Shifting the density of six strictly correlated atoms on 11 sites of a square lattice

A finite lattice model has six atoms, at most one per site. The sites are A (1,0), B (2,0), C (0,1), D (1,1), E (2,1), F (0,2), G (1,2), H (2,2), J (0,3), K (1,3), L (2,3):

    A B
  C D E
  F G H
  J K L

The soft-core pair energy 100/(1 + r⁶/27) is rounded to w = 96, 77, 30, 18, 5, 4, 3, 1 at squared distances r² = 1, 2, 4, 5, 8, 9, 10, 13. For 0 ≤ x ≤ 0.8 the mean occupations are ρ = A 0.7, B 0.5, C 0.7, D 1 − x, E 0.7, F 0.5, G 0.7, H 0.5, J 0.2 + x, K 0.3, L 0.2. A plan is a mixture of configurations (lists of occupied sites) with these means, and V(x) is the least mean repulsion of any plan.

The pair energies are
   B  C  D  E  F  G  H  J  K  L
A 96 77 96 77 18 30 18  3  4  3
B    18 77 96  5 18 30  1  3  4
C       96 30 96 77 18 30 18  5
D          96 77 96 77 18 30 18
E             18 77 96  5 18 30
F                96 30 96 77 18
G                   96 77 96 77
H                      18 77 96
J                         96 30
K                            96

Lower bounds. For a potential u on the sites, let c be the least of repulsion minus summed u over the 462 configurations. Averaging over a plan gives V(x) ≥ c + Σ u_i ρ_i(x), a line of slope u_J − u_D. Each u below is optimal at the stated x, and a configuration that attains c is in brackets.
1. At x = 0, u = (133, 61, 180, 317, 188, 161, 252, 160, 1, 72, 0) has c = 723 − 947 = −224 (ABCFGH) and Σuρ = 1056.9 − 316x, so V ≥ 832.9 − 316x.
2. At x = 0.8, u = (55, 0, 115, 195, 122, 140, 239, 107, 57, 93, 0) has c = 607 − 573 = 34 (ABCGHJ) and Σuρ = 729.5 − 138x, so V ≥ 763.5 − 138x.
3. Lines 1 and 2 cross at x ≈ 0.39, where u = (146, 83, 173, 286, 205, 170, 269, 140, 54, 88, 0) has c = 723 − 981 = −258 (ABCFGH) and Σuρ = 1074.8 − 232x, so V ≥ 816.8 − 232x.
4. Lines 1 and 3 cross at x ≈ 0.19, where u = (138, 66, 159, 296, 174, 147, 238, 141, 13, 79, 0) has c = 723 − 889 = −166 (ABCFGH) and Σuρ = 995.6 − 283x, so V ≥ 829.6 − 283x.
5. Lines 2 and 3 cross at x ≈ 0.57, where u = (99, 38, 137, 239, 160, 162, 261, 129, 73, 115, 0) has c = 607 − 737 = −130 (ABCGHJ) and Σuρ = 912.5 − 166x, so V ≥ 782.5 − 166x.
6. Lines 3 and 4 cross at x ≈ 0.25, where u = (137, 66, 155, 277, 188, 144, 252, 140, 28, 79, 0) has c = 723 − 894 = −171 (ABCFGH) and Σuρ = 993.7 − 249x, so V ≥ 822.7 − 249x.
7. Lines 3 and 5 cross at x ≈ 0.52, where u = (133, 83, 160, 273, 205, 170, 269, 140, 55, 89, 0) has c = 607 − 840 = −233 (ABCGHJ) and Σuρ = 1044.1 − 218x, so V ≥ 811.1 − 218x.
8. Lines 2 and 5 cross at x ≈ 0.68, where u = (87, 32, 131, 227, 154, 156, 255, 123, 73, 109, 0) has c = 607 − 701 = −94 (ABCGHJ) and Σuρ = 868.7 − 154x, so V ≥ 774.7 − 154x.
9. Lines 4 and 6 cross at x ≈ 0.20, where u = (138, 66, 155, 278, 188, 143, 252, 141, 27, 79, 0) has c = 723 − 895 = −172 (ABCFGH) and Σuρ = 995.2 − 251x, so V ≥ 823.2 − 251x.
10. Lines 3 and 6 cross at x ≈ 0.35, where u = (146, 75, 181, 294, 205, 170, 269, 140, 46, 80, 0) has c = 723 − 981 = −258 (ABCFGH) and Σuρ = 1080.4 − 248x, so V ≥ 822.4 − 248x.
11. Lines 3 and 7 cross at x ≈ 0.41, where u = (133, 83, 160, 273, 205, 170, 269, 140, 54, 88, 0) has c = 723 − 955 = −232 (ABCFGH) and Σuρ = 1043.6 − 219x, so V ≥ 811.6 − 219x.

Upper bounds. At both ends, and wherever the highest line changes, a plan attains it:
x = 0: 0.2 ABDFGH + 0.2 ACDEHJ + 0.2 BCDEGK + 0.1 ACDEFL + 0.1 ACDEGK + 0.1 ADEFGL + 0.1 BCDFGH costs 0.2·860 + 0.2·755 + 0.2·846 + 0.1·755 + 0.1·918 + 0.1·827 + 0.1·907 = 832.9.
Lines 1 and 4, x = 3.3/33 = 0.1: 0.2 ACDEHJ + 0.2 ADEFGL + 0.1 ABCFGH + 0.1 ABDFGH + 0.1 ACDEGK + 0.1 BCDEFK + 0.1 BCDEGK + 0.1 BCDGHJ costs 0.2·755 + 0.2·827 + 0.1·723 + 0.1·860 + 0.1·918 + 0.1·755 + 0.1·846 + 0.1·747 = 801.3.
Lines 4 and 9, x = 6.4/32 = 0.2: 0.2 ABCFGH + 0.2 BCDEGK + 0.1 ACDEHJ + 0.1 ACDEJL + 0.1 ADEFGK + 0.1 ADEFGL + 0.1 ADEFHJ + 0.1 BCDGHJ costs 0.2·723 + 0.2·846 + 0.1·755 + 0.1·614 + 0.1·906 + 0.1·827 + 0.1·743 + 0.1·747 = 773.
Lines 9 and 6, x = 0.5/2 = 0.25: 0.2 ABCFGH + 0.2 BCDEGK + 0.15 ACDEJL + 0.15 ADEFHJ + 0.1 ADEFGK + 0.1 BCDGHJ + 0.05 ACEGHJ + 0.05 ADEFGL costs 0.2·723 + 0.2·846 + 0.15·614 + 0.15·743 + 0.1·906 + 0.1·747 + 0.05·729 + 0.05·827 = 760.45.
Lines 6 and 10, x = 0.3: 0.2 ABCFGH + 0.2 BCDEGK + 0.1 ACDEJL + 0.1 ACEGHJ + 0.1 ADEFGK + 0.1 ADEFHJ + 0.1 ADEFJL + 0.1 BCDGHJ costs 0.2·723 + 0.2·846 + 0.1·614 + 0.1·729 + 0.1·906 + 0.1·743 + 0.1·603 + 0.1·747 = 748.
Lines 10 and 3, x = 5.6/16 = 0.35: 0.2 ABCFGH + 0.2 ADEFJL + 0.2 BCDEGK + 0.15 ACEGHJ + 0.1 BCDGHJ + 0.05 ACDEJK + 0.05 ADEFGK + 0.05 ADEFHJ costs 0.2·723 + 0.2·603 + 0.2·846 + 0.15·729 + 0.1·747 + 0.05·694 + 0.05·906 + 0.05·743 = 735.6.
Lines 3 and 11, x = 5.2/13 = 0.4: 0.2 ADEFJL + 0.2 BCDEGK + 0.1 ABCFGH + 0.1 ABCGHJ + 0.1 ACEFHJ + 0.1 ACEGHJ + 0.1 ADEFGK + 0.1 BCDGHJ costs 0.2·603 + 0.2·846 + 0.1·723 + 0.1·607 + 0.1·630 + 0.1·729 + 0.1·906 + 0.1·747 = 724.
Lines 11 and 7, x = 0.5: 0.2 ABCGHJ + 0.2 ADEFJL + 0.1 ACEFHJ + 0.1 ACEGHJ + 0.1 ADEFGK + 0.1 BCDEGK + 0.1 BCDGHJ + 0.1 BCEFGK costs 0.2·607 + 0.2·603 + 0.1·630 + 0.1·729 + 0.1·906 + 0.1·846 + 0.1·747 + 0.1·743 = 702.1.
Lines 7 and 5, x = 28.6/52 = 0.55: 0.2 ABCGHJ + 0.2 ADEFJL + 0.15 ACEGHJ + 0.15 BCEFGK + 0.1 ADEFGK + 0.1 BCDGHJ + 0.05 ACEFHJ + 0.05 BCDEJK costs 0.2·607 + 0.2·603 + 0.15·729 + 0.15·743 + 0.1·906 + 0.1·747 + 0.05·630 + 0.05·632 = 691.2.
Lines 5 and 8, x = 7.8/12 = 0.65: 0.2 ADEFJL + 0.15 ACEGHJ + 0.15 BCEFGK + 0.1 ABCGHJ + 0.1 ABFGHJ + 0.1 ACEGJK + 0.1 BCDGHJ + 0.05 ACEFHJ + 0.05 BCDEJK costs 0.2·603 + 0.15·729 + 0.15·743 + 0.1·607 + 0.1·632 + 0.1·715 + 0.1·747 + 0.05·630 + 0.05·632 = 674.6.
Lines 8 and 2, x = 11.2/16 = 0.7: 0.2 ADEFJL + 0.1 ABCGHJ + 0.1 ABFGHJ + 0.1 ACEFHJ + 0.1 ACEGHJ + 0.1 ACEGJK + 0.1 BCDGHJ + 0.1 BCEFGK + 0.1 BCEGJK costs 0.2·603 + 0.1·607 + 0.1·632 + 0.1·630 + 0.1·729 + 0.1·715 + 0.1·747 + 0.1·743 + 0.1·660 = 666.9.
x = 0.8: 0.2 ABFGHJ + 0.2 BCEGJK + 0.1 ABCGHJ + 0.1 ACEFHJ + 0.1 ACEGHJ + 0.1 ACEGJK + 0.1 ADEFJL + 0.1 CDEFJL costs 0.2·632 + 0.2·660 + 0.1·607 + 0.1·630 + 0.1·729 + 0.1·715 + 0.1·603 + 0.1·663 = 653.1.
Mixing neighbouring plans attains it in between, so V is exact throughout. Its greatest sag below its end-to-end chord is 19, and relative to that the largest gap was 88% with 2 lines, 16% with 3 or 4, 8.6% with 5, 8.3% with 6, 1.8% with 7, 0.50% with 8 and 0.49% with 9 or 10.

At a kink two potentials are optimal, so their difference stops a combination of counts n from fluctuating:
x | slope | in every optimal plan
0.1 | −316 → −283 | 26n(J) + 21n(K) + 19n(AB) + 14n(L) − 5n(H) − 7n(CD) = 26, and also n(ABCDL) = 3
0.2 | −283 → −251 | 7n(EGJ) − 2n(CF) − 9n(D) = 3, and also n(CDF) = 2
0.25 | −251 → −249 | n(FJ) − n(ADH) = −1
0.3 | −249 → −248 | 9n(CF) + n(J) − 8n(AB) − 16n(K) − 17n(HL) = −15, and also n(ABJK) = 2
0.35 | −248 → −232 | n(BJK) − n(CD) = 0
0.4 | −232 → −219 | n(ACD) = 2
0.5 | −219 → −218 | n(JK) = 1
0.55 | −218 → −166 | 71n(K) + 63n(J) + 45n(L) + 37n(FG) + 34n(H) + 22n(C) + 11n(AD) = 167
0.65 | −166 → −154 | n(JL) − n(AD) = 0
0.7 | −154 → −138 | n(L) − n(ABDE) = −2
For any bias b between −218 and −166, V(x) − bx is least at x = 0.55.